Certified bond orders and spin densities of a triakis tetrahedron in the Hubbard model

The eight sites have one orbital each, and the 18 bonds are 1–2–3–4, 1–3, 1–4, 1–5, 1–6, 1–7, 2–4, 2–5, 2–6, 2–8, 3–5, 3–7, 3–8, 4–6, 4–7 and 4–8. The Hamiltonian is H = −t Σ hᵢⱼ + U Σ nᵢ↑nᵢ↓, where hᵢⱼ = Σσ (c†ᵢσ cⱼσ + h.c.) hops along a bond. Here t = 1 and U = 6, so energies are in units of t.

Consider the lowest state of this finite lattice model with seven electrons and total spin S = Sᶻ = 1/2, or the equal mixture if there are several. We bound its expectation values of nine local operators X, such as h₁₅, Sᶻ₅, n₅↑n₅↓ and S₁·S₅. A bond's order is ⟨hᵢⱼ⟩/2.

Bounds are rounded outwards (lower ones down, upper ones up, after a tiny safety margin that can shift even round values). Ratios and percentages come from the printed numbers.

The one-electron levels are −4.854, −0.618 (three times), 1.618 (three times) and 1.854, so seven free electrons leave an open shell, with five in the three orbitals at −0.618. A Lanczos vector of spin 1/2 over 3920 determinants shows that the lowest doublet has ⟨H⟩ ≤ −7.0016, against −5.8029 for the best determinant found, a correlation energy of 1.1987. So that doublet's ⟨X⟩ lies between the least and greatest values over all moments that obey its ceiling on ⟨H⟩, make ⟨A†B⟩ a positive semidefinite matrix, and have ⟨A†Z⟩ = 0 for Z = Σnᵢ − 7 and the total Sᶻ − 1/2 and S⁺. They are also invariant under the 24 permutations of the sites that preserve H. A and B run over 1, cᵢσ, nᵢ, nᵢ↑nᵢ↓, cᵢ↑cᵢ↓ and the spins Sᵢ and the families below, together with adjoints, spin-rotated images and i ↔ j.

level | added | moments | ⟨H⟩ ≥ | room under the ceiling | room/correlation energy | seconds for all X
1 | nᵢ↓cᵢ↑ on the 8 sites | 72 | −8.6446 | 1.6430 | 137% | 0.8
2 | Sᶻᵢcⱼ↑ + S⁻ᵢcⱼ↓ on the 18 bonds; Sᶻᵢcₖ↑ + S⁻ᵢcₖ↓ on the 10 pairs i, k two bonds apart | 296 | −7.5529 | 0.5513 | 46% | 7.3
3 | nᵢcⱼ↑ on the 18 bonds; three-site density matrices, ρ ⪰ 0 on the 40 connected triples; Sᵢ×Sⱼ on the 18 bonds; c†ᵢσ cⱼσ′ and cᵢσ cⱼσ′ on the 18 bonds | 810 | −7.4837 | 0.4821 | 40% | 75
4 | stationarity conditions, ⟨[H, A†B]⟩ = 0, true of any eigenstate, for A and B of the form cᵢ↑ or nᵢ↓cᵢ↑ | 816 | −7.4678 | 0.4662 | 39% | 64

Each end of each interval on ⟨X⟩ has its own verified certificate.

X | level 1 | level 2 | level 3 | level 4 | symmetry-averaged trial state
h₁₂ | [−0.04, 0.80] | [0.12, 0.63] | [0.149, 0.610] | [0.225, 0.547] | 0.396
h₁₅ | [0.30, 0.88] | [0.45, 0.80] | [0.465, 0.785] | [0.505, 0.728] | 0.631
h₁₅ − h₁₂ | [−0.46, 0.83] | [−0.13, 0.61] | [−0.106, 0.577] | [−0.026, 0.463] | 0.235
Sᶻ₁ | [−0.17, 0.28] | [−0.11, 0.22] | [−0.097, 0.199] | [−0.091, 0.189] | −0.008
Sᶻ₅ | [−0.16, 0.29] | [−0.10, 0.24] | [−0.074, 0.222] | [−0.064, 0.216] | 0.133
n₁↑n₁↓ | [0.002, 0.166] | [0.015, 0.125] | [0.019, 0.119] | [0.041, 0.093] | 0.065
n₅↑n₅↓ | [−0.001, 0.186] | [0.007, 0.127] | [0.009, 0.123] | [0.030, 0.088] | 0.058
S₁·S₂ | [−0.23, 0.59] | [−0.16, 0.14] | [−0.152, 0.100] | [−0.148, 0.092] | −0.013
S₁·S₅ | [−0.58, 0.20] | [−0.27, 0.00] | [−0.239, −0.015] | [−0.231, −0.022] | −0.130

No level proves that ⟨h₁₅⟩ > ⟨h₁₂⟩ or that the spin density on site 1 is negative, as in the trial state. Subtracting level 4's intervals of h₁₅ and h₁₂ would give [−0.042, 0.503], 1.11 times as wide as bounding the difference itself. Stationarity narrows the intervals by 5% for S₁·S₂ up to 49% for n₅↑n₅↓.

A worse trial state raises the ceiling. At level 3 the interval for h₁₂ then grows like this:

ceiling raised by | room | interval | width/√room
0 | 0.4821 | [0.149, 0.610] | 0.66
0.5 | 0.9821 | [0.050, 0.694] | 0.65
1 | 1.4821 | [−0.025, 0.750] | 0.64
7 | 7.4821 | [−0.524, 0.990] | 0.55

From the first row to the third, the width goes as the room to the power 0.46, near the ½ expected if the least energy at fixed ⟨X⟩ is quadratic in ⟨X⟩.